The second heavy-hole miniband of a GaAs/AlGaAs superlattice with five layers in 10.3 nm

At zero in-plane momentum, a heavy hole's envelope u(z) has H = −(d/dz) p (d/dz) + V, with p = (38.1/m) meV nm² for a relative mass m. These model layers repeat without end:

layer | material | d (nm) | V (meV) | m
1 | Al0.4Ga0.6As | 0.8 | 200 | 0.39
2 | GaAs | 3.5 | 0 | 0.35
3 | Al0.1Ga0.9As | 1.5 | 50 | 0.36
4 | Al0.4Ga0.6As | 0.5 | 200 | 0.39
5 | GaAs | 4 | 0 | 0.35

Enclose miniband 2 for all Bloch vectors, in meV.

All bounds are rounded outwards (lower ones down, upper ones up). Widths, gaps and percentages come from the printed bounds.

A free (Neumann) cut lets u jump, so it can only lower the levels. A hard (Dirichlet) one forces u = 0, and can only raise them. Neither leaves any dependence on the Bloch vector. Cutting all five interfaces leaves boxes with levels V + p(jπ/d)², from j = 0 if free and j = 1 if hard. Here p ≈ 97.7, 108.857, 105.8, 97.7, 108.857 and pπ²/d² ≈ 1507, 87.7, 464, 3857, 67.1. Rounded outwards, the free levels start 0, 0, 50 and the hard ones 68, 88, 269.

Cutting through the middles of layers 1 and 4 leaves two wells.

between layers | lowest free levels ≥ | lowest hard levels ≤
1 and 4 | 24.4, 89.7 | 39.8, 150.9
4 and 1 | 19.8, 95.8 | 49.3, 197.3

Sorted, these put miniband 2 in [24.4, 49.3] and miniband 3 above 89.7, which proves a gap between them.

Each level is certified by a count. A layer's solution with end values u and w gives ⟨H − E⟩ = a(u² + w²) − 2buw, where q = √(|E − V|/p), a = pq cot qd and b = pq/sin qd (hyperbolic if E < V). Adding these forms gives an exact Schur complement, a cyclic matrix in which neighbouring interfaces couple by −b (the last by +b if u is antiperiodic). So the levels below E number Σ ⌊qd/π⌋, over layers with E > V, plus that matrix's negative pivots (Wittrick–Williams).

By Floquet theory the bottom of miniband 2 is the second antiperiodic level. At E = 31.6, with p and q unrounded in the later columns:

layer | E − V | q | qd | a | b
1 | −168.4 | 1.3129 | 1.050 | 164.03 | 102.25
2 | 31.6 | 0.5388 | 1.886 | −19.11 | 61.68
3 | −18.4 | 0.4170 | 0.625 | 79.52 | 66.16
4 | −168.4 | 1.3129 | 0.656 | 222.68 | 182.03
5 | 31.6 | 0.5388 | 2.155 | −38.79 | 70.32

From the interface before layer 1, the diagonal is 125.24, 144.92, 60.41, 302.20, 183.89 and the corner entry 70.32. These rounded entries have pivots 125, 61.4, −1.5, 3199, 0.89, of the same signs as the exact ones, so the count is 0 + 1 = 1 and the bottom is above 31.6.

The top of miniband 2 is the second periodic level. At E = 43.2:

layer | E − V | q | qd | a | b
1 | −156.8 | 1.2669 | 1.014 | 161.32 | 103.47
2 | 43.2 | 0.6300 | 2.205 | −50.43 | 85.12
3 | −6.8 | 0.2535 | 0.380 | 73.92 | 68.88
4 | −156.8 | 1.2669 | 0.633 | 220.84 | 182.90
5 | 43.2 | 0.6300 | 2.520 | −95.70 | 117.73

From the interface before layer 1, the diagonal is 65.62, 110.89, 23.49, 294.76, 125.14 and the corner entry −117.73. These rounded entries have pivots 65.6, −52.3, 162, 265, −1.7, of the same signs as the exact ones, so the count is 0 + 2 = 2 and the top is below 43.2.

Bisecting on the same count gives the levels for each choice of cut:

cut at | bottom ≥ | top ≤ | excess over the last row's width | time
every interface | 0 | 88 | 666% | –
every barrier | 24.4 | 49.3 | 117% | 0.3 s
middle of layer 1 only | 29.8 | 43.2 | 17% | 74 ms on average
middle of layer 2 only | 29.8 | 85.7 | 387% | –
middle of layer 3 only | 31.5 | 46.1 | 27% | –
middle of layer 4 only | 31.3 | 45.2 | 21% | –
middle of layer 5 only | 30.8 | 92.0 | 433% | –
no cut | 31.67 | 43.16 | – | 46 ms

The free cut in layer 1 loses about 1.9 at the bottom. Adding γu² just after it and subtracting γu² just before it changes nothing in the uncut crystal, but makes the bound 31.64 at γ = −310, 31.67 at γ = −620 and 31.66 at γ = −1200 meV nm. These γ are chosen from the uncut crystal's edge state, as about half, once and twice its p(du/dz)/u ≈ −618 there.

With no cut, the bottom is also at most 31.68 and the top at least 43.15, so the width lies in [11.47, 11.49]. Miniband 1 ends in [29.83, 29.84], so the gap below lies in [1.83, 1.85]. Miniband 3 starts in [92.22, 92.23], so the gap above lies in [49.06, 49.08].